Three lower bounds compared for a well between two plateaus

(a) A particle on the line has H = −d²/dx² + V with V = 4 tanh⁴x − (1/2) tanh²x + (1/4) tanh x (ħ²/2m = 1). E₀ is its lowest energy. Bound E₀ by a solvable potential, by a factorization and by Temple's inequality.
(b) As in (a), with V = 4 tanh⁴x − (1/2) tanh²x + 2 tanh x.

Bounds are rounded outwards (lower ones down, upper ones up), and energy variances are rounded up. Gaps, percentages and ratios of misses come from the rounded numbers as printed.

(a) Put t = tanh x ∈ (−1, 1), so that t′ = 1 − t² and V = 4t⁴ − t²/2 + t/4, which tends to 13/4 on the left and 15/4 on the right.

The Rosen–Morse potential V₀ = 2t² + t/4 has levels eₙ = 2 − (1 − n)² − (1/64)/(1 − n)² while 1 − n > √2/4, and a continuum from 7/4. Since
  V − V₀ + 25/64 = 4t⁴ − 5t²/2 + 25/64 = 4(t² − 5/16)² ≥ 0
min–max gives E₀ ≥ 63/64 − 25/64 = 19/32.

For real W(x), integrating ‖ψ′ + Wψ‖² by parts gives H = A†A + U, with A = d/dx + W and U = V + W′ − W². As A†A ≥ 0, E₀ ≥ inf U, and a number lies under U if the difference can be written with no negative term. With W = bt³ + at, U = −b²t⁶ + (−2ab − 3b + 4)t⁴ + (−a² − a + 3b − 1/2)t² + t/4 + a, and inf U is largest near a = 0.849 and b = 0.724. For W = 7t³/10 + 17t/20,
  W′ = −21t⁴/10 + 5t²/4 + 17/20 and W² = 49t⁶/100 + 119t⁴/100 + 289t²/400
  U = −49t⁶/100 + 71t⁴/100 + 11t²/400 + t/4 + 17/20
  U − 23/30 = (t + 1/2)²[(t + 1)[(1 − t)[(49/100)(t − 1/2)² + 1/40] + 1/40] + 3/148] + (507/2368)(t + 79/195)² ≥ 0
so E₀ ≥ 23/30 > 0.766.

Let E₁ be the bottom of the rest of the spectrum. The Rosen–Morse potential V₀ = 40t²/9 + 2t/9 has levels eₙ = 40/9 − (5/3 − n)² − (1/81)/(5/3 − n)² while 5/3 − n > 1/3, and a continuum from 38/9. Since
  V − V₀ + 8/5 = 4t⁴ − 89t²/18 + t/36 + 8/5 = 4(t² − 5/8)² + (1/18)(t + 1/4)² + 49/1440 ≥ 0
min–max gives E₁ ≥ 143/36 − 8/5 = 427/180 > 7/3. If E₁ ≥ ρ, then (H − E₀)(H − ρ) ≥ 0, so a state of mean energy η < ρ and variance σ² gives Temple's bounds η − σ²/(ρ − η) ≤ E₀ ≤ η.

For ψ = φ = (sech x)^(7/6), (H − 7/6)ψ = (4t⁴ − 109t²/36 + t/4)φ. Averaging over the normalized φ², (n + 7/3)⟨tⁿ⁺¹⟩ = n⟨tⁿ⁻¹⟩, so ⟨t⟩ = 0, ⟨t²⟩ = 3/10, ⟨t³⟩ = 0, ⟨t⁴⟩ = 27/160, ⟨t⁵⟩ = 0, ⟨t⁶⟩ = 81/704 and ⟨t⁸⟩ = 243/2816. Then
  (ψ, (H − 7/6)ψ) = ⟨4t⁴ − 109t²/36 + t/4⟩ = 27/40 − 109/120 = −7/30
  ‖(H − 7/6)ψ‖² = ⟨16t⁸ − 218t⁶/9 + 2t⁵ + 11881t⁴/1296 − 109t³/72 + t²/16⟩ = 243/176 − 981/352 + 11881/7680 + 3/160 = 245/1536
so η = 7/6 − 7/30 = 14/15 and σ² = 245/1536 − (7/30)² < 0.106. Thus E₀ ≥ 14/15 − 0.106/(7/3 − 14/15) = 1801/2100 > 0.857.

So 0.857 ≤ E₀ ≤ 0.934, a gap of 7.7% of the zero-point energy (0.998). Numerically (uncertified) E₀ ≈ 0.9082. On the same scale the lower bounds 0.593, 0.766 and 0.857 miss it by 32%, 14% and 5.1%, and the upper by 2.6%. Here Temple's inequality comes 0.1422/0.0512 ≈ 2.8 times closer than the factorization.

(b) Put t = tanh x ∈ (−1, 1), so that t′ = 1 − t² and V = 4t⁴ − t²/2 + 2t, which tends to 3/2 on the left and 11/2 on the right.

The Rosen–Morse potential V₀ = 28t²/9 + 16t/9 has levels eₙ = 28/9 − (4/3 − n)² − (64/81)/(4/3 − n)² while 4/3 − n > 2√2/3, and a continuum from 4/3. Since
  V − V₀ + 721/720 = 4t⁴ − 65t²/18 + 2t/9 + 721/720 = (t + 7/10)²[4(t − 7/10)² + 3/350] + (473/1575)(t + 7/20)² ≥ 0
min–max gives E₀ ≥ 8/9 − 721/720 = −9/80.

With W = kt³ + bt + a, U = −k²t⁶ + (−2bk − 3k + 4)t⁴ − 2akt³ + (−b² − b + 3k − 1/2)t² + (2 − 2ab)t + b − a², and inf U is largest near a = 0.587, b = 0.914 and k = 0.791. For W = 33t³/40 + 7t/8 + 23/40,
  W′ = −99t⁴/40 + 8t²/5 + 7/8 and W² = 1089t⁶/1600 + 231t⁴/160 + 759t³/800 + 49t²/64 + 161t/160 + 529/1600
  U = −1089t⁶/1600 + 13t⁴/160 − 759t³/800 + 107t²/320 + 159t/160 + 871/1600
  U − 9/40 = (t + 1/2)²[(1 − t)[(t + 1)[(1089/1600)(t − 1/2)² + 3007/3200] + 29/3200] + 319/25600] + (891t/25600 + 3741/102400) ≥ 0
so E₀ ≥ 9/40 = 0.225.

The Rosen–Morse potential V₀ = 6t² + 2t has levels eₙ = 6 − (2 − n)² − 1/(2 − n)² while 2 − n > 1, and a continuum from 4. Since
  V − V₀ + 169/64 = 4t⁴ − 13t²/2 + 169/64 = 4(t² − 13/16)² ≥ 0
min–max gives E₁ ≥ 4 − 169/64 = 87/64 > 4/3.

For ψ = φ = e^(−3x/4) (sech x)^(3/2), (H − 15/16)ψ = (4t⁴ − 17t²/4 − t/4)φ. Averaging over the normalized φ², (n + 3)⟨tⁿ⁺¹⟩ = n⟨tⁿ⁻¹⟩ − (3/2)⟨tⁿ⟩, so ⟨t⟩ = −1/2, ⟨t²⟩ = 7/16, ⟨t³⟩ = −53/160, ⟨t⁴⟩ = 193/640, ⟨t⁵⟩ = −65/256, ⟨t⁶⟩ = 967/4096 and ⟨t⁸⟩ = 32203/163840. Then
  (ψ, (H − 15/16)ψ) = ⟨4t⁴ − 17t²/4 − t/4⟩ = 193/160 − 119/64 + 1/8 = −169/320
  ‖(H − 15/16)ψ‖² = ⟨16t⁸ − 34t⁶ − 2t⁵ + 289t⁴/16 + 17t³/8 + t²/16⟩ = 32203/10240 − 16439/2048 + 65/128 + 55777/10240 − 901/1280 + 7/256 = 4057/10240
so η = 15/16 − 169/320 = 131/320 and σ² = 4057/10240 − (169/320)² < 0.118. Thus E₀ ≥ 131/320 − 0.118/(4/3 − 131/320) > 0.281.

So 0.281 ≤ E₀ ≤ 0.410, a gap of 12% of the binding energy (1.11 below the continuum at 3/2). Numerically (uncertified) E₀ ≈ 0.3882. On the same scale the lower bounds −0.113, 0.225 and 0.281 miss it by 45%, 15% and 9.7%, and the upper by 2.0%. Here Temple's inequality comes 0.1632/0.1072 ≈ 1.5 times closer than the factorization.